When does the tail 1/r⁴ + 1/r⁶ outside a hard core first bind in two dimensions, |m| = 1? Pointwise and averaged bounds

Take H = −∇² − g v(r) (ħ = 1, mass ½) in the continuum in two dimensions, with v(r) = 1/r⁴ + 1/r⁶ outside a hard core at r = 1, where the wavefunction vanishes. Bound states with |m| = 1 appear at g = g₁, g₂, …. Write the radial function at zero energy as f/r, and bound g₁ by iterating from f₀ = 1 − 1/r². Compare the start 1 − 1/r⁴, and the case of |m| = 2.

Bounds are rounded outwards (lower ones down, upper ones up), and Temple's parameter ρ is rounded down. Errors and gaps come from the printed numbers.

Let h = Gf be the bounded solution of −h″ + h′/r = v f with h(1) = 0. G has a positive kernel and eigenvalues 1/gⱼ, so g₁ lies between the extremes of f/Gf for any positive f (Collatz–Wielandt). Put fₙ₊₁ = Gfₙ.

v f₀ = 1/r⁴ − 1/r⁸
f₁ = 5/48 − 1/(8r²) + 1/(48r⁶)
f₀/f₁ has its minimum 1/(5/48) = 48/5 = 9.6 at r = ∞, and has its maximum, from the slopes, 2/(1/8) = 16 at r = 1. Indeed f₀ − (48/5)f₁ = z²(1 − z⁴)/5 ≥ 0, with z = 1/r.
v f₁ = 5/(48r⁴) − 1/(48r⁶) − 1/(8r⁸) + 1/(48r¹⁰) + 1/(48r¹²)
f₂ = 23/2304 − 5/(384r²) + 1/(1152r⁴) + 1/(384r⁶) − 1/(3840r⁸) − 1/(5760r¹⁰)
f₁/f₂ has its minimum (5/48)/(23/2304) = 240/23 ≈ 10.435 at r = ∞, and has its maximum, from the slopes, (1/8)/(31/2880) = 360/31 ≈ 11.613 at r = 1. Indeed f₁ − (240/23)f₂ = z²(1 − z²)(12 + 2z² − 5z⁴ − 2z⁶)/1104 ≥ 0, with z = 1/r.
v f₂ = 23/(2304r⁴) − 7/(2304r⁶) − 7/(576r⁸) + 1/(288r¹⁰) + 3/(1280r¹²) − 1/(2304r¹⁴) − 1/(5760r¹⁶)
f₃ = 17953/19353600 − 23/(18432r²) + 7/(55296r⁴) + 7/(27648r⁶) − 1/(23040r⁸) − 1/(51200r¹⁰) + 1/(387072r¹²) + 1/(1290240r¹⁴)
f₂/f₃ has its minimum (23/2304)/(17953/19353600) = 193200/17953 ≈ 10.761 at r = ∞, and has its maximum, from the slopes, (31/2880)/(1879/1935360) = 20832/1879 ≈ 11.087 at r = 1. Then f₄ is found in the same way, but not written out.

G is symmetric, so aᵢ₊ⱼ = ∫₁^∞ v fᵢ fⱼ dr/r depends only on i + j, and each aₖ/aₖ₊₁ is a Rayleigh quotient above g₁.
a₀ = 1/4 − 1/6 − 1/8 + 1/10 = 7/120 ≈ 0.05833333
a₁ = 5/192 − 1/48 − 5/384 + 7/480 − 1/672 = 71/13440 ≈ 0.005282738, a₀/a₁ = 784/71 ≈ 11.04225
a₂ = 23/9216 − 5/2304 − 7/6144 + 1/640 − 13/138240 − 1/5040 + 1/61440 + 1/103680 = 5599/11612160 ≈ 0.0004821670, a₁/a₂ = 61344/5599 ≈ 10.95624
a₃ = 5633/127733760 ≈ 0.00004409954, a₂/a₃ = 61589/5633 ≈ 10.93361
a₄ ≈ 4.035735×10⁻⁶, a₃/a₄ ≈ 10.92726

Temple's inequality needs a number ρ ≤ g₂. Here Tr G = ∫₁^∞ r v (1 − 1/r²) dr/2 = 1/6 ≈ 0.16667, so g₁ ≤ a₁/a₂ ≤ 10.96 gives g₂ ≥ 1/(1/6 − 1/10.96) ≥ 13.2. Likewise Tr G² = 3/320 = 0.009375 gives g₂ ≥ 30.8. With ρ = 30.8, g₁ ≥ (ρaₖ₊₁ − aₖ)/(ρaₖ₊₂ − aₖ₊₁) if the numerator is positive, and k = 0 gives about 0.104375/0.00956800. The row for fₙ gives the extremes of fₙ₋₁/fₙ, and then Temple's lower and Rayleigh's upper bound from the unrounded moments up to a₂ₙ, each pair with its relative gap.

iterate | least ratio | greatest | gap/g₁ | Temple | Rayleigh | gap/g₁
f₁ | 9.6 | 16.0 | 59% | 10.908 | 10.957 | 0.45%
f₂ | 10.43 | 11.62 | 11% | 10.92377 | 10.9273 | 0.032%
f₃ | 10.76 | 11.09 | 3.0% | 10.924616 | 10.92491 | 0.0027%
f₄ | 10.873 | 10.969 | 0.88% | 10.9246827 | 10.924708 | 0.00023%

A validated node count gives 10.9246888 < g₁ < 10.9246889, and g₂ ≈ 37.17. Measured from the middle of that interval, the last step divided the least ratio's error by 3.2 and Rayleigh's by 12. Knowing g₂ ≥ 37.1 would raise Temple's bound at f₂ to 10.924615, and cut its error from 0.0084% to 0.00068%.

Starting instead from f₀ = 1 − 1/r⁴:
v f₀ = 1/r⁴ + 1/r⁶ − 1/r⁸ − 1/r¹⁰
f₁ = 2/15 − 1/(8r²) − 1/(24r⁴) + 1/(48r⁶) + 1/(80r⁸)
f₀/f₁ has its minimum 1/(2/15) = 15/2 = 7.5 at r = ∞, and has its maximum, from the slopes, 4/(23/120) = 480/23 ≈ 20.870 at r = 1. Indeed f₀ − (15/2)f₁ = z²(1 − z²)(30 + 8z² + 3z⁴)/32 ≥ 0, with z = 1/r.
v f₁ = 2/(15r⁴) + 1/(120r⁶) − 1/(6r⁸) − 1/(48r¹⁰) + 1/(30r¹²) + 1/(80r¹⁴)
f₂ = 5497/403200 − 1/(60r²) − 1/(2880r⁴) + 1/(288r⁶) + 1/(3840r⁸) − 1/(3600r¹⁰) − 1/(13440r¹²)
f₁/f₂ has its minimum (2/15)/(5497/403200) = 53760/5497 ≈ 9.7799 at r = ∞, and has its maximum, from the slopes, (23/120)/(13/840) = 161/13 ≈ 12.385 at r = 1. Indeed f₁ − (53760/5497)f₂ = z²(1 − z²)(50130 − 360z² − 17675z⁴ − 4544z⁶ − 960z⁸)/1319280 ≥ 0, with z = 1/r.
a₀ = 1/4 + 1/6 − 1/4 − 1/5 + 1/12 + 1/14 = 17/140 ≈ 0.1214286
a₁ = 1/30 + 1/720 − 3/80 − 7/2400 + 1/60 + 1/420 − 1/480 − 1/1440 = 533/50400 ≈ 0.01057540, a₀/a₁ = 6120/533 ≈ 11.48218
a₂ ≈ 0.0009546710, a₁/a₂ = 33770880/3048593 ≈ 11.07753
So a₁/a₂ gives g₁ ≤ 11.08, an error of 1.4% instead of 0.30%, and f₁/f₂ lies between 9.7 and 12.4, a gap of 25% instead of 11%.

For |m| = 2, the radial function is f/r², −h″ + 3h′/r = v f with h(1) = 0, and aᵢ₊ⱼ = ∫₁^∞ v fᵢ fⱼ dr/r³. From f₀ = 1 − 1/r²:
v f₀ = 1/r⁴ − 1/r⁸
f₁ = 1/15 − 1/(12r²) + 1/(60r⁶)
f₀/f₁ has its minimum 1/(1/15) = 15 at r = ∞, and has its maximum, from the slopes, 2/(1/15) = 30 at r = 1. Indeed f₀ − 15f₁ = z²(1 − z⁴)/4 ≥ 0, with z = 1/r.
v f₁ = 1/(15r⁴) − 1/(60r⁶) − 1/(12r⁸) + 1/(60r¹⁰) + 1/(60r¹²)
f₂ = 397/100800 − 1/(180r²) + 1/(1920r⁴) + 1/(720r⁶) − 1/(5760r⁸) − 1/(8400r¹⁰)
f₁/f₂ has its minimum (1/15)/(397/100800) = 6720/397 ≈ 16.927 at r = ∞, and has its maximum, from the slopes, (1/15)/(11/3360) = 224/11 ≈ 20.364 at r = 1. Indeed f₁ − (6720/397)f₂ = z²(1 − z²)(255 + 45z² − 118z⁴ − 48z⁶)/23820 ≥ 0, with z = 1/r.
a₀ = 1/6 − 1/8 − 1/10 + 1/12 = 1/40 = 0.025
a₁ = 1/90 − 1/96 − 1/150 + 1/120 − 1/960 = 19/14400 ≈ 0.001319444, a₀/a₁ = 360/19 ≈ 18.94737
a₂ = 641/9072000 ≈ 0.00007065697, a₁/a₂ = 11970/641 ≈ 18.67395
a₃ = 15931/4191264000 ≈ 3.801001×10⁻⁶, a₂/a₃ = 296142/15931 ≈ 18.58904
a₄ ≈ 2.047873×10⁻⁷, a₃/a₄ ≈ 18.56073
Tr G² = 53/15360 ≈ 0.0034505 and g₁ ≤ a₁/a₂ ≤ 18.68 allow ρ = 41.3. Temple's quotient at f₂ is about 0.0000863244/(4.65671×10⁻⁶), so the moments give 18.5376 ≤ g₁ ≤ 18.561, while f₁/f₂ lies between 16.9 and 20.4. These gaps are 0.13% and 19% of the node count's g₁ ≈ 18.55.